The band edge of a layered potential

(a) A particle on the line has H = −d²/dx² + V (ħ²/2m = 1). V is periodic, and each period has layers of widths w = (1/2, 1, 1) and heights h = (0, 10, 1). Enclose the bottom E₀ of the spectrum.
(b) As in (a), with h = (0, 10, 3).

Bounds are rounded outwards (lower ones down, upper ones up), the free gap is rounded down, and the rank-one test's sum is rounded up. Percentages come from the rounded numbers as printed.

(a) The bottom belongs to a periodic function, and H ≥ V + W′ − W² for any W. The mean of V is μ = (10 + 1)/(5/2) = 22/5, an upper bound. With W′ = μ − V, W passes the interfaces at 0, 11/5, −17/5, 0 plus a constant, so centring it gives E₀ ≥ 22/5 − (14/5)² = −86/25 = −3.44, no better than min V.

On one period −d²/dx² ≥ Δ(1 − |1⟩⟨1|), with Δ ≤ 4π²/(Σw)², the free gap, and |1⟩ the normalized constant. By Cauchy–Schwarz, H ≥ E if E < Δ and Σw/(h + Δ − E) ≤ Σw/Δ. Here 16π²/25 > 25/4 = Δ, and E = 9/4 passes the rank-one test: 1/8 + 1/14 + 1/5 ≤ 0.3965 ≤ 2/5. So E₀ ≥ 9/4 = 2.25.

For an upper bound let g be periodic with mean zero and g″ = V − μ, so that ∫Vg = −∫g′². At depth t in each layer, the first-order correction is
  g = 29/40 − 7t/10 − 11t²/5: ∫g′² = 1093/600, ∫g² = 1629/16000
  g = −7/40 − 29t/10 + 14t²/5: ∫g′² = 787/300, ∫g² = 12547/24000
  g = −11/40 + 27t/10 − 17t²/10: ∫g′² = 589/300, ∫g² = 8587/24000
In all ∫g′² = 769/120, ∫g² = 9431/9600 and ∫(V − μ)g² = 7579/6000. So 1 + (2/3)g gives E₀ ≤ 22/5 + (−769/135 + 7579/13500)/(5/2 + 9431/21600) < 2.652.

So 2.250 ≤ E₀ ≤ 2.652, a gap of 23% of the depth below V's mean (1.76). Numerically (uncertified) E₀ ≈ 2.6373. On the same scale the lower bounds −3.440 and 2.250 miss it by 345% and 22%, and the upper bounds 4.400 and 2.652 by 100% and 0.84%.

(b) The mean of V is μ = (10 + 3)/(5/2) = 26/5, an upper bound. With W′ = μ − V, W passes the interfaces at 0, 13/5, −11/5, 0 plus a constant, so centring it gives E₀ ≥ 26/5 − (12/5)² = −14/25 = −0.56, no better than min V.

Here 16π²/25 > 25/4 = Δ, and E = 3 passes the rank-one test: 2/13 + 4/53 + 4/25 ≤ 0.39 ≤ 2/5. So E₀ ≥ 3.

At depth t in each layer, the first-order correction is
  g = 27/40 − t/10 − 13t²/5: ∫g′² = 757/600, ∫g² = 5543/48000
  g = −1/40 − 27t/10 + 12t²/5: ∫g′² = 201/100, ∫g² = 2961/8000
  g = −13/40 + 21t/10 − 11t²/10: ∫g′² = 421/300, ∫g² = 5243/24000
In all ∫g′² = 187/40, ∫g² = 2253/3200 and ∫(V − μ)g² = 1391/2000. So 1 + (2/3)g gives E₀ ≤ 26/5 + (−187/45 + 1391/4500)/(5/2 + 751/2400) < 3.833.

So 3.000 ≤ E₀ ≤ 3.833, a gap of 59% of the depth below V's mean (1.41). Numerically (uncertified) E₀ ≈ 3.7862. On the same scale the lower bounds −0.560 and 3.000 miss it by 308% and 56%, and the upper bounds 5.200 and 3.833 by 100% and 3.3%.